The best order of 5 unequal parallel dipoles in a linear harmonic trap

5 classical particles move on the x axis: 1 of kind A (moment q = 1, trap energy 0.5x²), 3 of kind B (moment q = 4, trap energy 0.5x²) and 1 of kind C (moment q = 9, trap energy 0.5x²). A pair at distance r adds qq′/r³. Find the order in the ground state, and enclose its energy E₀.

Bounds, including the cost of other orders, are rounded outwards (lower ones down, upper ones up), and the closest rival's energy down and its slack up. Percentages come from the printed bounds.

Clusters first. Write each trap energy as kx²/2. The k total 5, so Lagrange's identity bounds the trap energy below by Σ_pairs kk′r²/10, and each pair can be minimized alone.
pair | number | energy | best r | minimum
AB | 3 | (1/10)r² + 4/r³ | 2.268 | 0.8573
AC | 1 | (1/10)r² + 9/r³ | 2.667 | 1.1857
BB | 3 | (1/10)r² + 16/r³ | 2.993 | 1.4926
BC | 3 | (1/10)r² + 36/r³ | 3.519 | 2.0645
So E₀ ≥ 14.42. The sum of a triple's three such pair energies has the minimum (certified as below) BAB 3.624 (×3), BAC 4.462 (×3), BBB 5.912 (×1), BBC 7.101 (×3). Each pair lies in 3 triples, and dividing the total by 3 gives E₀ ≥ 17.15. The 5 clusters of 4, divided by 3, give 20.78.

In a fixed order each pair energy is convex in x′ − x, so it lies above its tangent at trial positions, a constant force 3qq′/r⁴. The particles then decouple. With G the net force on one from the others, minimizing kx²/2 − Gx gives E ≥ E_trial − Σ (kx − G)²/(2k) for that whole order. Take BBABC at −3.41, −1.44, −0.08, 1.27, 3.66. For each later particle, a row gives the distance, the pair energy and the force on that particle.
B₁ | 1.97, 2.09277, 3.187 | 3.33, 0.10832, 0.098 | 4.68, 0.15609, 0.1 | 7.07, 0.10187, 0.043
B₂ | 1.36, 1.59017, 3.508 | 2.71, 0.80392, 0.89 | 5.1, 0.27139, 0.16
A₃ | 1.35, 1.62577, 3.613 | 3.74, 0.17204, 0.138
B₄ | 2.39, 2.63699, 3.31
particle | G | kx | slack
B₁ | −3.428 | −3.41 | 0.00016
B₂ | −1.371 | −1.44 | 0.0024
A₃ | −0.145 | −0.08 | 0.0021
B₄ | 1.293 | 1.27 | 0.00026
C₅ | 3.651 | 3.66 | 4.1×10⁻⁵
The rows' pair energies sum to 2.45905 + 2.66548 + 1.79781 + 2.63699, and the trap adds 14.35830. The minimum for BBABC is therefore in [23.9126, 23.9177].

trial for BBABC | lower | upper | gap/E₀
equal spacing 1.8 from −3.6, matched to the equilibrium | −66 | 28 | 393%
equilibrium rounded to 0.1 | 22.8 | 24.0 | 5.0%
equilibrium rounded to 0.01 | 23.9126 | 23.9177 | 0.021%
equilibrium rounded to 0.001 | 23.917381 | 23.917481 | 0.00042%
Measured from the final upper bound, the cluster bounds leave 40%, 28% and 13%.

The closest rival, BBBAC, taken at −3.56, −1.6, 0.2, 1.55, 3.42, has the unbalanced forces 0.004, −0.012, −0.005, −0.006, 0.008, so it can't go below its energy less its slack, 24.484 − 0.001 = 24.483. Certifying all 10 orders (up to reflection) at their equilibria, in interval arithmetic, took 0.01 s.
rank | order | spacings | E, at least
1 | BBABC | 1.97, 1.36, 1.35, 2.39 | 23.917476
2 | BBBAC | 1.96, 1.80, 1.35, 1.87 | 24.484
3 | BABBC | 1.51, 1.33, 1.80, 2.38 | 24.861
4 | BBACB | 1.96, 1.37, 1.65, 2.33 | 26.12
5 | BABCB | 1.50, 1.32, 2.15, 2.31 | 27.42
6 | BACBB | 1.52, 1.61, 2.15, 1.94 | 27.70
7 | ABBBC | 1.39, 1.78, 1.78, 2.36 | 27.78
8 | ACBBB | 1.65, 2.14, 1.77, 1.93 | 29.85
9 | ABBCB | 1.38, 1.77, 2.13, 2.29 | 30.48
10 | ABCBB | 1.37, 2.11, 2.12, 1.93 | 31.15
The first equilibrium's energy is at most 23.917477. So 23.917476 ≤ E₀ ≤ 23.917477, and the ground state is BBABC. Any inequivalent order costs at least 0.56 more, about 2.3% of E₀.